Bounds on the charge gap of 1H-azepine in the Hubbard model

The molecule is C₆H₇N, with the SMILES C1=CC=CNC=C1. Its seven heavy atoms, numbered in that order, have one π orbital each, and the seven bonds are 1–2–…–7 and 1–7. The Hamiltonian is H = −t Σ hᵢⱼ + Σ εᵢnᵢ + U Σ nᵢ↑nᵢ↓, where hᵢⱼ = Σσ (c†ᵢσ cⱼσ + h.c.) hops along a bond. Here t = 1 and U = 1.5, so energies are in units of t. The site energy εᵢ is −2.25 on nitrogen 5, and 0 elsewhere.

E(N) is the lowest energy of this finite lattice model with N π electrons and any spin. We bound Δ = E(9) + E(7) − 2E(8), the model's ionization energy less its electron affinity.

Bounds are rounded outwards (lower ones down, upper ones up). Differences and percentages come from the printed numbers.

The Hückel levels are −3.014, −1.675, −1.247, −0.034, 0.445, 1.473 and 1.802, so eight free electrons close a shell below a gap of 0.479. Atom by atom, the frontier orbitals are (0.38, 0.38, −0.37, −0.39, 0.36, −0.39, −0.37) at −0.034 and (0.42, −0.42, −0.23, 0.52, 0, −0.52, 0.23) at 0.445.

energy | N = 7 | N = 8 | N = 9 | second difference
free electrons | −11.906 | −11.940 | −11.495 | 0.479
least interaction energy | 0 | 1.5 | 3 | 0
best determinant found (upper bounds) | −9.106 | −8.319 | −7.110 | 0.422
Lanczos vector (upper bounds) | −9.322 | −8.604 | −7.302 | 0.584

The Lanczos vectors have spins 1/2, 0 and 1/2. To prove Δ > 0, lower bounds on E(7) and E(9) must add up to more than 2×(−8.604) = −17.208. For each N we minimize ⟨H⟩ over moments for which ⟨A†B⟩ is a positive semidefinite matrix and ⟨A†(Σnᵢ − N)⟩ = 0, averaging over the symmetry (1↔2, 3↔7, 4↔6), and verify the dual solution in interval arithmetic. For N = 7 and 9 every multiplet has a member with total Sᶻ = ½, so that is fixed too. Rung 0 draws A and B from 1, cᵢσ, nᵢ, nᵢ↑nᵢ↓, cᵢ↑cᵢ↓ and the spins Sᵢ, and each later rung adds a family, all together with adjoints, spin-rotated images and i ↔ j.

rung | added | most moments | seconds | E(7) ≥ | E(8) ≥ | E(9) ≥ | Δ ≥ | Δ ≤
0 | – | 159 | 0.3 | −11.001 | −10.415 | −8.495 | −2.288 | 4.206
1 | nᵢ↓cᵢ↑ on the 7 atoms | 225 | 0.3 | −9.551 | −8.889 | −7.513 | 0.144 | 1.154
2 | Sᶻᵢcⱼ↑ + S⁻ᵢcⱼ↓ on the 7 bonds | 459 | 0.9 | −9.421 | −8.700 | −7.385 | 0.402 | 0.776
3 | Sᶻᵢcₖ↑ + S⁻ᵢcₖ↓ on the 7 pairs i, k two bonds apart | 861 | 4.0 | −9.383 | −8.659 | −7.353 | 0.472 | 0.694
4 | c†ⱼ↓cᵢ↑cᵢ↓ on the 7 bonds | 1315 | 7.7 | −9.373 | −8.651 | −7.343 | 0.492 | 0.678
5 | nᵢcⱼ↑ on the 7 bonds | 1873 | 20 | −9.350 | −8.634 | −7.321 | 0.537 | 0.644
6 | c†c and cc on all 21 pairs (the D, Q and G conditions) | 2425 | 46 | −9.334 | −8.613 | −7.310 | 0.564 | 0.602

Rung 1 is the first to prove Δ > 0. By the last, eight electrons are favoured over both 7 and 9 for every chemical potential between −8.604 + 9.334 = 0.730 and −7.310 + 8.604 = 1.294. From rung 4 on, the interaction provably widens the free gap of 0.479. Rung 3 shows that the determinants' 0.422 is too low. The last brackets on the three energies are 0.012, 0.009 and 0.008 wide, which makes that on Δ 0.038 wide, or 6.5% of the trial states' |Δ|.

Rung 6 gives these bounds when it is told less about the sector.

rung 6 with | E(7) ≥ | E(8) ≥ | E(9) ≥ | Δ ≥ | Δ ≤
no condition on Sᶻ | −9.342 | −8.613 | −7.321 | 0.545 | 0.602
only ⟨Σnᵢ⟩ = N | −9.342 | −8.613 | −7.321 | 0.545 | 0.602

These are some of the last rung's uncertified moments, with the symmetry-averaged trial states' in brackets.

moment | N = 7 | N = 8 | N = 9
⟨n₁⟩ | 0.909 (0.908) | 1.029 (1.028) | 1.224 (1.224)
⟨n₃⟩ | 0.963 (0.963) | 1.091 (1.092) | 1.208 (1.207)
⟨n₄⟩ | 0.817 (0.816) | 0.969 (0.968) | 1.151 (1.151)
⟨n₅⟩ | 1.624 (1.627) | 1.823 (1.826) | 1.834 (1.835)
Σ⟨nᵢ↑nᵢ↓⟩ | 1.526 (1.546) | 1.988 (2.002) | 2.647 (2.659)